An image state outside a metal in a parallel magnetic field

The image charge is 1, and its plane lies β = 1 behind the wall, so v = 0.25/(z + 1). In atomic units H = −½ d²/dz² + V on the continuum z > 0, with a hard wall at 0 and V = −v + 0.0008z², for B = 0.04 and an orbit centred on the wall. Enclose E, the lowest level.

Bounds are rounded outwards (lower ones down, upper ones up), and coefficients so as to lower each tangent and raise the parabola. Gaps and percentages come from the printed numbers.

Near 0, v ≈ 0.25 − 0.25z, and far out v ≈ 0.25/z − 0.25/z². Since V ≥ −0.25/z, the Coulomb level with no nodes, n = 1, gives E ≥ −0.25²/(2·1²) = −1/32. V is convex in 1/z, so it lies above its tangent at z = 3.9, 0.02609 − 0.2533/z. Hence E ≥ 0.02609 − 0.2533²/(2·1²) ≥ −0.006. V is concave in z², so it lies below the parabola −0.05473 + 0.001338z² that touches at z = 5.5. Its frequency is ω = √0.002676, so E ≤ −0.05473 + 1.5ω ≤ 0.02287.

The positive function ψ = z (z + 37)^(62.9) exp(−1.785z) has
  Hψ/ψ = V − 1.5931125 + 0.085/z + 113.9765/(z + 37) − 1946.755/(z + 37)².
Interval arithmetic shows that this exceeds 0.0114 everywhere, so by Barta's theorem E does too.
Some values, each from the unrounded v:
z | z·v | V | tangent | parabola | Hψ/ψ
0.1 | 0.0227 | −0.227 | −2.51 | −0.0547 | 0.687
0.5 | 0.0833 | −0.166 | −0.481 | −0.0544 | 0.0654
1 | 0.125 | −0.124 | −0.227 | −0.0534 | 0.0189
2 | 0.167 | −0.0801 | −0.101 | −0.0494 | 0.0118
4 | 0.200 | −0.0372 | −0.0372 | −0.0333 | 0.0128
5 | 0.208 | −0.0217 | −0.0246 | −0.0213 | 0.0123
7 | 0.219 | 0.00795 | −0.0101 | 0.0108 | 0.0118
10 | 0.227 | 0.0573 | 7.60e-4 | 0.0791 | 0.0164
20 | 0.238 | 0.308 | 0.0134 | 0.480 | 0.120

Temple's E ≥ ⟨H⟩ − variance/(ρ − ⟨H⟩) needs a floor ρ under all but one level. The tangent at z = 6.4, with n = 2, gives 0.09373 − 0.6065²/(2·2²) ≥ 0.04774. Counting nodes in a staircase below V gives ρ = 0.1016. The trial φ = z (1 + 0.43z)exp(−0.43z) has Hφ = z (0.27735 − 0.0397535z)exp(−0.43z) + Vφ, so ⟨H⟩ ≈ 0.039621 − 0.050278 + 0.025033 = 0.014376, the first term being kinetic, with variance 2.40e-4. Subtracting 2.40e-4/0.0872 gives E ≥ 0.0116.

Lehmann's and Ritz's bounds from z (1 + αz)exp(−αz), with a geometric sequence of α chosen afresh in each row. The moments (uncertified) are Ritz's, and the variance is that of the mixture with the highest Temple bound. Gaps are relative to the last ⟨v⟩.
functions | first α | ratio | ⟨z⟩ | ⟨v⟩ | variance | lower | upper | gap/⟨v⟩ | seconds, given the α
1 | 0.43 | – | 4.98 | 0.0503 | 2.4e-4 | 0.0116 | 0.0144 | 0.055 | 0.01
2 | 0.54 | 1.2 | 4.77 | 0.0508 | 1.1e-4 | 0.0123 | 0.0134 | 0.022 | 0.01
3 | 0.54 | 1.3 | 4.83 | 0.0504 | 3.2e-5 | 0.01285 | 0.01321 | 0.0071 | 0.02
5 | 0.5 | 1.2 | 4.79 | 0.0505 | 9.9e-6 | 0.013001 | 0.013037 | 7.1e-4 | 0.02
8 | 0.4 | 1.2 | 4.79 | 0.0505 | 3.8e-7 | 0.0130297 | 0.0130312 | 3.0e-5 | 0.03
12 | 0.3 | 1.2 | 4.79 | 0.0505 | 9.5e-9 | 0.013030775 | 0.013030866 | 1.8e-6 | 0.05

So 0.013030775 ≤ E ≤ 0.013030866. Half of the variance comes from z < 12 with one function, and from z < 10 with 12. Relative to ⟨v⟩, the earlier lower bounds fall short of the best upper one by 88% (Coulomb), 38% (tangent) and 3.2% (Barta).

Varying B:
B | tangent | parabola | lower | upper
0.014 | −0.01925 | −0.00394 | −0.012585 | −0.012583
0.028 | −0.01291 | 0.00963 | 0.000247 | 0.000254
0.04 | −0.006 | 0.02287 | 0.013030 | 0.013031
0.056 | 0.00445 | 0.04171 | 0.031436 | 0.031444
0.112 | 0.0466 | 0.11301 | 0.101873 | 0.101875